Is there a gap in a qutrit chain with the moves 02 ↔ 20, 11 ↔ 12 and 21 ↔ 22?

Each site of an infinite chain has the states |0⟩, |1⟩, |2⟩, and H = Σhᵢ, where hᵢ acts on 2 consecutive sites as 2P₁ + P₂ + P₃ + 2P₄, with orthogonal projectors on
P₁: 2|02⟩ − |20⟩
P₂: |11⟩ + |12⟩
P₃: |21⟩ − |22⟩
P₄: |01⟩
Bound Δ, the infimum of the positive spectrum over all finite defects and domain walls between zero-energy states.

All bounds are rounded outwards (lower ones down, upper ones up). The percentage after “at least” comes from the printed bounds, and is rounded down.

The moves conserve the count N(1) + N(2). Up to period 3, the repeating pattern on which no term acts is 0.

Upper bounds. H maps a finite defect in such patterns only to other shapes and positions of it, and any positive level among these is at least Δ (z is the Bloch phase per step, tried at ±1). A search of hundreds of defects for low levels gave these examples:
- …000 1 000… cannot move. On it H = 2.
- …000 2 000… only hops, in steps of 1. On it 5H = 10 − 4z − 4z⁻¹. At z = 1 this is 2/5.

On 3 sites, h₁+h₂ splits the strings on which it acts into connected classes:
001 (and 2 more with this spectrum): 2
002 020 200: [[8,−4,0], [−4,10,−4], [0,−4,2]]/5, eigenvalues 0, 6/5, 14/5
011 012: [[5,1], [1,5]]/2, eigenvalues 2, 3
021 022 201 202 210 220: [[21,−5,−8,0,0,0], [−5,21,0,−8,0,0], [−8,0,24,0,0,0], [0,−8,0,20,0,−8], [0,0,0,0,5,−5], [0,0,0,−8,−5,9]]/10, characteristic polynomial 125x⁶ − 1250x⁵ + 4720x⁴ − 8345x³ + 6878x² − 2120x + 16, eigenvalues 0.00774, 0.775, 1.25, 1.81, …
102 110 120: [[16,0,−8], [0,5,5], [−8,5,9]]/10, characteristic polynomial x(5x² − 15x + 9), eigenvalues 0, (15 − 3√5)/10, (15 + 3√5)/10
111 112 121 122 (and 1 more with this spectrum): [[2,1,1,0], [1,2,0,1], [1,0,2,−1], [0,1,−1,2]]/2, characteristic polynomial (2x² − 4x + 1)², eigenvalues (2 − √2)/2 (×2), (2 + √2)/2 (×2)

Lower bounds. Let εₘ be the least nonzero level of m consecutive terms with open ends. Terms more than 1 apart commute, so their products are ≥ 0, and ‖h‖ ≤ 2. Squaring the block and adding its translates, as Knabe did, then gives Δ ≥ (mεₘ − 2)/(m − 1), which no length below makes positive. A semidefinite program also finds a γ for which H² − γH splits into positive m-term pieces and positive distant products, so Δ ≥ γ.
m | largest matrix | εₘ ≥ | in the class of | unknowns in the program | γ | seconds
2 | 6 | 0.00773 | 021 | 4 | fails (≈ −0.91) | 0.02
3 | 16 | 0.00801 | 0021 | 53 | 0.399999 | 0.08
4 | 40 | 0.00799 | 00021 | – | not run | 0.02
5 | 120 | 0.00798 | 000021 | – | not run | 0.06
6 | 336 | 0.00797 | 0000021 | – | not run | 0.2

A short certificate, checked exactly, is M = (3/20){h₁,h₂} + (17/20){h₂,h₃} + {h₁,h₃} + ΣᵢΣ_P aᵢ(P) g(P) Pᵢ ≥ 0, where h = Σg(P) P:
projector | g | a₁, a₂, a₃ | g − Σa
P₁ | 2 | 3/25, 4/5, 17/25 | 2/5
P₂ | 1 | 1/2, 1/3, −7/30 | 2/5
P₃ | 1 | 1/3, 7/12, −19/60 | 2/5
P₄ | 2 | 1/4, 4/5, 11/20 | 2/5
The anticommutators have total weight 1 at each distance up to 2, as in H², and farther terms commute and have products ≥ 0. So the translates of M add up to at most H² − (2/5)H, and Δ ≥ 2/5. On the tightest classes of connected states on which a term acts, M is
0002 0020 0200 2000: [[136,−204,68,0], [−204,330,−138,12], [68,−138,88,−18], [0,12,−18,6]]/125, characteristic polynomial x²(3125x² − 14000x + 4692), eigenvalues 0 (×2), 0.365, 4.12
the 12 strings connected to 0021: eigenvalues 7.49×10⁻⁶, 0.00540, 0.222, 0.324, …
the 16 strings connected to 0211: eigenvalues 0.00399, 0.0802, 0.146, 0.308, …
the 10 strings connected to 1021: eigenvalues 0.00355, 0.101, 0.196, 0.606, …

The certificate meets the last defect's level, so Δ = 2/5 exactly. The level ε₆ ≤ 0.00798, with 33, 63, 4, <1, ≈0, ≈0% of its energy on successive terms, lies at least 98% below Δ: the ends put it inside the bulk gap.